Li²⁺ in a spherical cavity with a harmonic potential: local-energy bounds

In atomic units, H = −½∇² − 3/r + 2r² acts in the 3D continuum region r < 1.5, with ψ = 0 at r = 1.5. Bound E, the lowest level with ℓ = 0, from both sides. Levels are counted within that sector.

Bounds, including intermediate ones, are rounded outwards (lower ones down, upper ones up). Gaps and shortfalls come from the printed numbers.

The term 2r² is at least 0. Removing the wall at r = 1.5 lowers every level, to the Coulomb level n = 1, so E ≥ −3²/(2·1²) = −4.500. The tangent 3/r ≤ (1/8)/r² + 18 turns the empty cavity's Bessel order 1/2 into 0. That function's first positive zero exceeds 2.404, so E ≥ 2.404²/4.5 − 18 ≥ −16.72.

Put r = 1.5x and write the radial function as f(x). On 0 < x < 1,
  Hf = [−4x f″ − 8f′ − (36 − 81x³)f]/(18x).
The boundary condition is f(1) = 0. If f > 0 inside, E lies between the extremes of the local energy e = Hf/f (Barta). For e to stay finite, f needs f′(0) = −(9/2)f(0) (the cusp) and f″(1) = −2f′(1).

For f = a₀ + a₁x + a₂x² + a₃x³ that means 9a₀ + 2a₁ = 0, a₀ + a₁ + a₂ + a₃ = 0 and a₁ + 3a₂ + 6a₃ = 0, so f = 2 − 9x + 11x² − 4x³ = (1 − x)(2 − 7x + 4x²). It has a zero between 0 and 1/2, since f(1/2) = −1/4, and gives no bound.

Degree 5 allows:
  f = (1 − x)(6 − 21x + 40x² − 36x³ + 12x⁴) = 6 − 27x + 61x² − 76x³ + 48x⁴ − 12x⁵,
  f′ = −27 + 122x − 228x² + 192x³ − 60x⁴,
  f″ = 122 − 456x + 576x² − 240x³,
  18x·Hf = −492x + 1452x² − 618x³ − 2475x⁴ + 5373x⁵ − 6156x⁶ + 3888x⁷ − 972x⁸,
  e = (−164 + 320x + 114x² − 711x³ + 1080x⁴ − 972x⁵ + 324x⁶)/(36 − 126x + 240x² − 216x³ + 72x⁴).
Expand both polynomials in x^j(1 − x)^(6 − j):
j | numerator | denominator | ratio
0 | −164 | 36 | −4.6
1 | −664 | 90 | −7.4
2 | −746 | 150 | −5.0
3 | −335 | 204 | −1.6
4 | 371 | 144 | 2.6
5 | 127 | 42 | 3.0
6 | −9 | 6 | −1.5
The denominators are positive, so f has no other zero and e is a weighted mean of the ratios. Rows 1 and 5, rounded outwards, prove −7.4 ≤ E ≤ 3.1. Subdivision sharpens that to −5.4 ≤ E ≤ 1.3, with e least near x = 0.18.

Degree 7 does better:
  f = (1 − x)(22 − 77x + 132x² − 143x³ + 103x⁴ − 45x⁵ + 9x⁶) = 22 − 99x + 209x² − 275x³ + 246x⁴ − 148x⁵ + 54x⁶ − 9x⁷,
  f′ = −99 + 418x − 825x² + 984x³ − 740x⁴ + 324x⁵ − 63x⁶,
  f″ = 418 − 1650x + 2952x² − 2960x³ + 1620x⁴ − 378x⁵,
  18x·Hf = −1452x + 5676x² − 7998x³ + 885x⁴ + 13185x⁵ − 22203x⁶ + 20250x⁷ − 11988x⁸ + 4374x⁹ − 729x¹⁰,
  e = (−484 + 1408x − 1258x² − 963x³ + 3432x⁴ − 3969x⁵ + 2781x⁶ − 1215x⁷ + 243x⁸)/(132 − 462x + 792x² − 858x³ + 618x⁴ − 270x⁵ + 54x⁶).
Expand both polynomials in x^j(1 − x)^(8 − j):
j | numerator | denominator | ratio
0 | −484 | 132 | −3.667
1 | −2464 | 594 | −4.148
2 | −4954 | 1254 | −3.951
3 | −6047 | 1584 | −3.818
4 | −4853 | 1278 | −3.797
5 | −2855 | 684 | −4.174
6 | −1018 | 246 | −4.138
7 | −211 | 54 | −3.907
8 | −25 | 6 | −4.167
Rows 5 and 0, rounded outwards, prove −4.174 ≤ E ≤ −3.666.

The next level in the sector is Δ ≈ 7.75 higher. Polynomials fitted to flatten e about a numerical solution's energy, checked exactly, give:
degree | lower | upper | gap/Δ | seconds
5 | −4.9 | −2.5 | 0.31 | 0.007
7 | −3.97 | −3.84 | 0.017 | 0.01
9 | −3.9169 | −3.9120 | 6.3e-4 | 0.01
11 | −3.91455 | −3.91442 | 1.7e-5 | 0.02
14 | −3.91448274 | −3.91448223 | 6.6e-8 | 0.03

At E ≈ −3.914 the eigenfunction's series begins 1 − 4.5x + 9.69x² − 13.9x³ + 15.8x⁴ − 15.9x⁵, and f/22 begins 1 − 4.5x + 9.5x² − 12.5x³ + 11.2x⁴ − 6.73x⁵. The printed f of degree 7 has ⟨r⟩ ≈ 0.4319, against 0.4335 for the eigenfunction (both uncertified). Its bounds are 0.066 Δ apart, while its mean energy is only 1.6e-5 Δ above E (from unrounded values). The comparison bounds fall short of the best upper bound by 0.076 Δ (free atom) and 1.7 Δ (inverse-square tangent).

Local-energy bounds on the same level with ∂ψ/∂r = −σψ at r = 1.5:
σ | lower | upper
0 | −3.9678 | −3.9677
0.7 | −3.9568 | −3.9567
7 | −3.9293 | −3.9292
∞ (ψ = 0) | −3.9145 | −3.9144